Envelope bounds from Coulomb and oscillator tangents

(a) A particle in two dimensions has H = −∇² + V with V = 2r − 1/√r (ħ²/2m = 1). E(n, ℓ) is the level with n radial nodes and angular momentum ℓ. Enclose E(0, 0), E(0, 8) and E(2, 1).
(b) As in (a), with V = 2r − 2/√r.
(c) As in (a), with V = 2r − 8/√r.

Bounds are rounded outwards (lower ones down, upper ones up). Percentage gaps come from the rounded numbers as printed.

(a) Here V′ = 2 + 1/(2r^(3/2)), and
  (r²V′)′ = 1/(4√r) + 4r ≥ 0
  (V′/r)′ = −5/(4r^(7/2)) − 2/r² ≤ 0
So V is convex in −1/r and concave in r². It lies above each tangent A − Z/r, with levels A − Z²/(2n + 2ℓ + 1)², and below each tangent B + ω²r², with levels B + ω(4n + 2ℓ + 2).

E(0, 0). The best Coulomb contact solves r³V′ = 1/2, near r = 0.534. At r = 9/16, Z = r²V′ = 129/128 and A = V + rV′ = 19/12, so E ≥ 19/12 − (129/128)² = 27901/49152 > 0.56. For the oscillator r³V′ = 2 near 0.920. At r = 1, ω² = V′/(2r) = 5/4 and B = V − rV′/2 = −1/4, so E ≤ −1/4 + 2√(5/4) = √5 − 1/4 < 1.99.

E(0, 8). The best Coulomb contact solves r³V′ = 289/2, near r = 4.12. At r = 1681/400, Z = r²V′ = 2907761/80000 and A = V + rV′ = 67921/4100, so E ≥ 67921/4100 − (2907761/1360000)² > 11.99. For the oscillator r³V′ = 162 near 4.29. At r = 441/100, ω² = V′/(2r) = 951100/4084101 and B = V − rV′/2 = 8011/2100, so E ≤ 8011/2100 + 18√(951100/4084101) < 12.51.

E(2, 1). The best Coulomb contact solves r³V′ = 49/2, near r = 2.25. At r = 9/4, Z = r²V′ = 87/8 and A = V + rV′ = 26/3, so E ≥ 26/3 − (87/56)² = 58829/9408 > 6.25. For the oscillator r³V′ = 72 near 3.26. At r = 49/16, ω² = V′/(2r) = 5744/16807 and B = V − rV′/2 = 263/112, so E ≤ 263/112 + 12√(5744/16807) < 9.37.

The bounds, and their gap as a share of the state's kinetic energy, are
level | lower | upper | numerical (uncertified) | kinetic energy (uncertified) | gap
E(0, 0) | 0.56 | 1.99 | 1.502 | 1.15 | 124%
E(0, 8) | 11.99 | 12.51 | 12.362 | 4.37 | 12%
E(2, 1) | 6.25 | 9.37 | 8.656 | 3.22 | 97%

(b) Here V′ = 2 + 1/r^(3/2), and
  (r²V′)′ = 1/(2√r) + 4r ≥ 0
  (V′/r)′ = −5/(2r^(7/2)) − 2/r² ≤ 0
So V is convex in −1/r and concave in r².

E(0, 0). The best Coulomb contact solves r³V′ = 1/2, near r = 0.457. At r = 4/9, Z = r²V′ = 86/81 and A = V + rV′ = 5/18, so E ≥ 5/18 − (86/81)² > −0.85. For the oscillator r³V′ = 2 near 0.848. At r = 1, ω² = V′/(2r) = 3/2 and B = V − rV′/2 = −3/2, so E ≤ −3/2 + 2√(3/2) = √6 − 3/2 < 0.95.

E(0, 8). The best Coulomb contact solves r³V′ = 289/2, near r = 4.08. At r = 4, Z = r²V′ = 34 and A = V + rV′ = 31/2, so E ≥ 31/2 − 2² = 23/2 = 11.5. For the oscillator r³V′ = 162 near 4.25. At r = 441/100, ω² = V′/(2r) = 976100/4084101 and B = V − rV′/2 = 6761/2100, so E ≤ 6761/2100 + 18√(976100/4084101) < 12.02.

E(2, 1). The best Coulomb contact solves r³V′ = 49/2, near r = 2.20. At r = 9/4, Z = r²V′ = 93/8 and A = V + rV′ = 25/3, so E ≥ 25/3 − (93/56)² = 52453/9408 > 5.57. For the oscillator r³V′ = 72 near 3.21. At r = 49/16, ω² = V′/(2r) = 6000/16807 and B = V − rV′/2 = 183/112, so E ≤ 183/112 + 12√(6000/16807) < 8.81.

The bounds, and their gap as a share of the state's kinetic energy, are
level | lower | upper | numerical (uncertified) | kinetic energy (uncertified) | gap
E(0, 0) | −0.85 | 0.95 | 0.167 | 1.43 | 126%
E(0, 8) | 11.50 | 12.02 | 11.869 | 4.45 | 12%
E(2, 1) | 5.57 | 8.81 | 7.992 | 3.33 | 97%

(c) Here V′ = 2 + 4/r^(3/2), and
  (r²V′)′ = 2/√r + 4r ≥ 0
  (V′/r)′ = −10/r^(7/2) − 2/r² ≤ 0
So V is convex in −1/r and concave in r².

E(0, 0). The best Coulomb contact solves r³V′ = 1/2, near r = 0.241. At r = 1/4, Z = r²V′ = 17/8 and A = V + rV′ = −7, so E ≥ −7 − (17/8)² = −737/64 > −11.52. For the oscillator r³V′ = 2 near 0.556. At r = 4/9, ω² = V′/(2r) = 279/16 and B = V − rV′/2 = −131/9, so E ≤ −131/9 + 2√(279/16) = 3√31/2 − 131/9 < −6.20.

E(0, 8). The best Coulomb contact solves r³V′ = 289/2, near r = 3.85. At r = 961/256, Z = r²V′ = 1177473/32768 and A = V + rV′ = 25695/1984, so E ≥ 25695/1984 − (1177473/557056)² > 8.48. For the oscillator r³V′ = 162 near 4.02. At r = 4, ω² = V′/(2r) = 5/16 and B = V − rV′/2 = −1, so E ≤ −1 + 18√(5/16) = 9√5/2 − 1 < 9.07.

E(2, 1). The best Coulomb contact solves r³V′ = 49/2, near r = 1.91. At r = 16/9, Z = r²V′ = 944/81 and A = V + rV′ = 37/9, so E ≥ 37/9 − (944/567)² > 1.33. For the oscillator r³V′ = 72 near 2.96. At r = 25/9, ω² = V′/(2r) = 1611/3125 and B = V − rV′/2 = −29/9, so E ≤ −29/9 + 12√(1611/3125) < 5.40.

The bounds, and their gap as a share of the state's kinetic energy, are
level | lower | upper | numerical (uncertified) | kinetic energy (uncertified) | gap
E(0, 0) | −11.52 | −6.20 | −9.383 | 4.03 | 132%
E(0, 8) | 8.48 | 9.07 | 8.862 | 4.99 | 12%
E(2, 1) | 1.33 | 5.40 | 3.891 | 4.10 | 99.3%